Delsarte–Yudin bounds for 17 particles on the sphere S⁶ with the harmonic contact repulsion max(0, 1 − r/1.7)²

N = 17 classical particles lie on the unit sphere in ℝ⁷, and r is the chord between two. The energy E sums max(0, 1 − r/1.7)² over all 136 pairs, and E₀ is its minimum. Particles may coincide.

Bounds, including those on the energy's second difference in N, are rounded outwards (lower ones down, upper ones up). Gaps and the slack on the trial come from the printed bounds, and shares of the slack are rounded so that they add up.

Write max(0, 1 − r/1.7)² as f(t), with t = x·y = 1 − r²/2. The zonal polynomials of S⁶ are P₁ = t, P₂ = (7t² − 1)/6, P₃ = (3t³ − t)/2, P₄ = (33t⁴ − 18t² + 1)/16, P₅ = (143t⁵ − 110t³ + 15t)/48, … By the addition theorem, each structure factor S_k = 1 + (2/17) Σ_pairs P_k(t) is a sum of squares. For h = Σ c_k P_k,
E = 144.5 c₀ − 8.5 h(1) + Σ_pairs (f − h) + 8.5 Σ_(k≥1) c_k S_k,
so E₀ ≥ 144.5 c₀ − 8.5 h(1) if h ≤ f and c₁, c₂, … ≥ 0. Numerically f = 0.0618 + 0.188 P₁ + 0.219 P₂ + 0.124 P₃ + 0.0597 P₄ + 0.0551 P₅ + 0.0371 P₆ + 0.0223 P₇ + 0.0270 P₈ + … No coefficient with 1 ≤ k ≤ 20 is below −10⁻⁵.

Linear programs find h, and interval arithmetic proves h ≤ f. The dual optimum (uncertified) gives a particle w partners at each contact point t, and its first negative S_k shows the least degree worth trying next.
degree | t (w) with w ≥ 0.01 | f(t) | lower bound | next S_k ≤ −0.002 (k ≤ 14) | seconds
1 | −0.063 (16) | 0.02 | 2.76 | S₂ = −1.6 | 0.04
2 | −1 (1.4), 0.029 (14.6) | 0, 0.032 | 4.019 | S₃ = −0.62 | 0.06
3 | −0.864 (1.5), −0.168 (4.9), 0.121 (9.5) | 0, 0.01, 0.048 | 4.3568 | – | 0.05

The best of 300 descents has, numerically, 2 kinds of site (12 + 5). Its pairs lie at t = −1 (×6), −0.809 (×5), −1/5 (×30), 0 (×60), 1/5 (×30), 0.309 (×5), where f = 0, 0, 0.007869, 0.02826, 0.06550, 0.09516 (at the unrounded t). Its S_k start 0, 0.00098, 0, 2.4, 0.27, 1.5, 0.33, 1.7. Its verified energy gives 4.3568 ≤ E₀ ≤ 4.3727. Random positions average 8.400, so the correlation energy (the amount that the upper bound saves) is 4.027. Relative to the correlation energy, the gap is 40% at degree 1, 8.8% at 2 and 0.39% at 3.

A short certificate is exactly
h = 0.058298 + 0.17324 P₁ + 0.18038 P₂ + 0.06658 P₃,
with h ≤ f proved on 19 subintervals. It has h(1) = 0.478498 against f(1) = 1, so E₀ ≥ 4.3568. Its slack on the trial is 0.0159. From unrounded values, S₂ supplies 9.5% of that. The table shares out the rest, assigning the trial's pairs to the nearest local minimum of f − h.
t | P₁, P₂, P₃ | f | h | pairs | share of slack
−0.864 | −0.864, 0.704, −0.535 | 0 | −4×10⁻⁷ | 11 | 47.6%
−0.168 | −0.168, −0.134, 0.077 | 0.010189 | 0.010189 | 30 | 1.1%
0.121 | 0.121, −0.15, −0.058 | 0.048427 | 0.048427 | 95 | 41.8%

The same h gives E₀ ≥ 0.029149N² − 0.239249N for every N.
N | lower | upper
15 | 2.9697 | 3.0194
16 | 3.63416 | 3.64365
17 | 4.3568 | 4.3727
18 | 5.1377 | 5.1580
19 | 5.9770 | 6.0047
With the best bounds for 17, this puts E₀(18) − 2E₀(17) + E₀(16) between 0.026 and 0.089.